Weighted cluster bounds for the Kondo lattice model on the two-leg ladder at n = 1

Spin-½ electrons move on an infinite one-dimensional lattice with sites A and B in each cell. Each site i also has a localized spin ½, labelled i′. Each cell's bonds, with the far end's cell offset in brackets, are of two types:
  α (legs): A–A(1), B–B(1)
  β (rungs): A–B
Each site has three bonds.

  H = −Σ_bonds t T_ij + Σ_sites J_K S_i·S_i′,

with T_ij = Σ_σ (c†_iσ c_jσ + h.c.) and S_i the spin at i. Here t = 1 and J_K = 3. There is n = 1 electron per site, and e is the ground-state energy per site. How well do clusters of 2 to 5 sites, and stars, bound e from below?

Bounds are rounded outwards (lower ones down, upper ones up), and levels are rounded down unless marked “about”. Gaps and percentages come from the printed numbers.

Single bonds. Sharing each site's terms equally among its bonds writes H as a sum of two-site operators h.
  α, 2 per cell: h = −T_12 + (S_1·S_1′ + S_2·S_2′). With N = 0 to 4 electrons the lowest levels are 0, −0.25 − 0.5√7 ≥ −1.5729, −2.3074, −0.25 − 0.5√7 ≥ −1.5729 and 0.
  β, 1 per cell: the same h as α.
The minima add, so e ≥ [2 × (−2.3074) − 2.3074]/2 = −3.4611.

Stars. Give each site its own terms and half of each of its bonds. Its neighbours then enter through a single orbital 2, with hopping ½√(Σt²).
  Σt² = 3 × 1², so h = −√0.75 T_12 + 3 S_1·S_1′, with lowest levels 0, −1.125 − 0.125√129 ≥ −2.5448, −2.6315, −1.125 − 0.125√129 ≥ −2.5448 and 0 for N = 0 to 4.
So e ≥ 2 × (−2.6315)/2 = −2.6315.

Upper bounds come from trial states. Uncorrelated sites, filled at random so as to minimize just the on-site terms, have energy −2.25. A Fermi sea among frozen local spins (hardly any net spin) gives e ≤ −1.6983. Matrix-product states of bond dimension 16, 40 and 100 give e ≤ −2.5605, −2.5822 and −2.5842. A gap is the distance from a lower bound to −2.5842, relative to the energy −2.25 + 2.5842 = 0.3342 gained over the uncorrelated sites.

Anderson's clusters. Averaging a ground state over the lattice's symmetries keeps its energy and gives equivalent terms equal means. All sites are equivalent. So if a cluster operator h has the same total coefficient, for each type of term, as one cell of H, then 2e = ⟨h⟩, which is at least the lowest level λ of h over all sectors of particle number and Sᶻ. Particle–hole symmetry makes a chemical potential unnecessary. A cluster's means refer to the lowest state of h, or to a mixture if there are several. The table gives the lower bound on e when each total is shared equally, and when the shares are optimized. Sites are named by position, so B1 is site B of cell 1.
row | sites | shape | bonds | largest sector | equal weights | optimized | gap | seconds
(a) | A0 B0 A1 | path | 1α 1β | 56 | −3.1947 | −2.9059 | 96% | <0.1
(b) | A0 B0 A1 B1 | 4-ring | 2α 2β | 346 | −2.8476 | −2.8476 | 79% | <0.1
(c) | A0 A1 B1 A2 | star | 2α 1β | 346 | −2.9428 | −2.6276 | 13% | 0.2
(d) | A0 B0 A1 B1 A2 | 4-ring, one dangling site | 3α 2β | 2252 | −2.7748 | −2.6210 | 11% | 4
Optimized, (c) with 4 sites beats every equal-weight row. At equal size, optimized (c) beats (b) despite having fewer bonds.

Number the sites as listed, from 1. Row (a) has bonds α 13, β 12. Its optimized weights round to
  h = −2 T_13 − T_12 + 5.62 S_1·S_1′ + 0.38 S_3·S_3′.
With 0, 1, 2, … electrons the lowest levels are about 0.00, −5.18, −5.803, −5.812, −5.803, −5.18, 0.00. The proved minimum gives e ≥ −5.8117/2 ≥ −2.9059.

Row (c) has bonds α 12 24, β 23. In its certificate, h is the sum over rows of the coefficient times the average of the operators.
operators | equal share | mean at equal shares (uncertified) | optimized coefficient, rounded
S_i·S_i′, total 6:
  S_1·S_1′, S_4·S_4′ | 1/2 | −0.61 | 0.1
  S_2·S_2′ | 1/4 | −0.36 | 5.85
  S_3·S_3′ | 1/4 | −0.61 | 0.05
The terms that leave no choice add −2(T_12 + T_24)/2 − T_23.
The levels are about 0.00, −4.99, −5.19, −5.223, −5.255, −5.223, −5.19, −4.99, 0.00. The proved minimum gives e ≥ −5.2551/2 ≥ −2.6276. Equal weights let ⟨S_2·S_2′⟩ exceed ⟨S_3·S_3′⟩ by 0.25, and the optimum brings both to about −0.60.

Reweighting (c) gains 0.3152, or 88% of its gap at equal weights.

The gap 0.0434 of (c) splits among the terms of H by the difference of their uncertified means:
term | coefficient per site | mean in the bound | in the best trial state | part of the gap
T_ij on α bonds | −1 | 0.556 | 0.445 | 0.111
T_ij on β bonds | −0.5 | 0.556 | 0.429 | 0.064
S_i·S_i′ | 3 | −0.598 | −0.642 | −0.132

Result: −2.6210 ≤ e ≤ −2.5842, a gap of 11%. The lower bound comes from row (d), by a separate certificate that is not shown.